Jaynes–Cummings–Hubbard model on the chain at filling 2

Each site of the infinite chain holds any number of photons a, and one two-level atom with lowering operator σ, so that n = a†a + σ†σ counts excitations. A site has 2 neighbours.
H = −Σ_⟨ij⟩ K_ij + Σ u_i, with K_ij = a_i†a_j + h.c. and u = −100(a†σ + σ†a).
Bound e, the lowest energy per site at mean density ⟨n⟩ = 2.

Bounds and percentage ranges are rounded outwards (lower ends down, upper ends up), and the tail's coefficients down. Gaps and other percentages come from the printed numbers.

Anderson's bound writes H as a sum of overlapping cluster Hamiltonians h, each at least its lowest level. A chemical potential handles the density: replacing u by v = u + 40n shifts e by 80. Each h conserves N = Σ n, so small N can be diagonalized (levels at or near the minimum are rounded down, to certified floors). For the tail of large N, h is bounded by a sum of one-site floors, since ±K_ij ≤ n_i + n_j, and a tangent to the lower polariton, −100√n, gives u ≥ −103 − (2500/103)n.
A bond has h = −K₁₂ + ½(v₁ + v₂). For N = 0…5 the lowest levels are 0, −30.502, −60.05, −62.204, −62.6293, −60.286. For whole n the floor is (707/103)n − 51.5 ≥ 6.8n − 51.5 on each end, so h ≥ 6.8N − 103, which is at least −62.2 from N = 6 on. So e ≥ −80 − 62.6293 ≥ −142.630.

For the star of bonds around a site, let h be 0.73u + 27.7n at the centre, plus the mean of 0.27u + 11.3n − K over its 2 neighbours. For N = 0…8 the lowest levels are 0, −45.305, −53.226, −61.077, −63.948, −64.3487, −64.329, −63.546, −62.379, and none is below −60.871 from there to N = 21. For whole n the floor is 8.9815n − 75.19 ≥ 1.8n − 75.19 on the centre and 1.8733n − 13.905 ≥ 1.8n − 13.905 on each of 2 tips, so h ≥ 1.8N − 103, which is at least −63.4 from N = 22 on. The stars add up to H with u replaced by u + 39n, so e ≥ −78 − 64.3487 ≥ −142.349.

Trial states bound e from above. The best Gutzwiller product of one-site states that was found has probabilities P(0), P(1), … ≈ <0.001, 0.112, 0.779, 0.106, 0.003, <0.001, … with |⟨a⟩| = 0.85 and |⟨σ⟩| = 0.30. From its unrounded amplitudes, on-site energy −140.3201 and hopping −1.4288 give e ≤ −141.748. Products of clusters of 2 sites, holding 1/2 of the bonds, give −141.880. A pair gas starts from n = 2 everywhere, each site in its lowest state, with energy −141.421. Exciting a bond to the normalized first-order correction to its two sites costs Δ = 9.653, with matrix element τ = 2.690. Let ψ be the square root of a distribution that excites disjoint bonds with weight y² each, y = 0.23. As ψ ≥ 0 and no off-diagonal element of H is positive, other hops can be dropped, and a bond that is excited with probability w adds at most w(Δ − 2τ/y). The monomer–dimer recursion gives w ≥ 0.04575. With 1 bond per site that adds at most −0.628, so e ≤ −142.049. Matrix-product states of bond dimension 2, 4, 8 and 12 give −141.970, −142.152, −142.152 and −142.152.

In the table, a cluster's bonds first have equal weights within a class, each with its share of its ends. Then each u, n and bond gets its own weight. The chemical potential is optimized for every entry. Sectors up to the listed N are certified one by one, on symmetric states, which hold the lowest level by Perron–Frobenius. An asterisk means that the tail's floor is reached, so a higher N could do better. Gaps from the reweighted bounds to −142.152 are relative to T = 1.42, the size of the hopping energy in the matrix-product state.
clusters | sites | N ≤ | states in the largest sector | e ≥ (equal) | e ≥ (reweighted) | gap | seconds
bonds | 2 | 18 | 37 | −142.630 | −142.630 | 34% | 0.1
stars | 3 | 20 | 821 | −142.369 | −142.329 | 12% | 2
4 consecutive sites | 4 | 26 | 23530 | −142.295 | −142.251* | 7.0% | 20
5 consecutive sites | 5 | 19 | 88266 | −145.800* | −142.259* | 7.5% | 53

For the 4 consecutive sites, leaving the weights of n, of u or of the bonds unoptimized gives −142.286, −142.289 or −142.272. With all weights free, also making equivalent sites agree on every P(n) up to n = 5 gives −142.235. Thus −142.235 ≤ e ≤ −142.152, and the Gutzwiller bound is too high by 28% to 35% of T.

With the hopping scaled by s, using reweighted stars:
s | e ≥ | Gutzwiller e ≤
1/4 | −141.476 (limited by the tail) | −141.421
1/2 | −141.643 (limited by the tail) | −141.421
3/4 | −141.933 | −141.470
5/4 | −142.803 | −142.155
3/2 | −143.330 | −142.631
2 | −144.486 | −143.699
As e is concave in s, the true hopping energy at s = 1 is at least (−144.486 + 142.152)/1 = −2.334 and at most (−142.152 + 141.643)/0.5 = −1.018.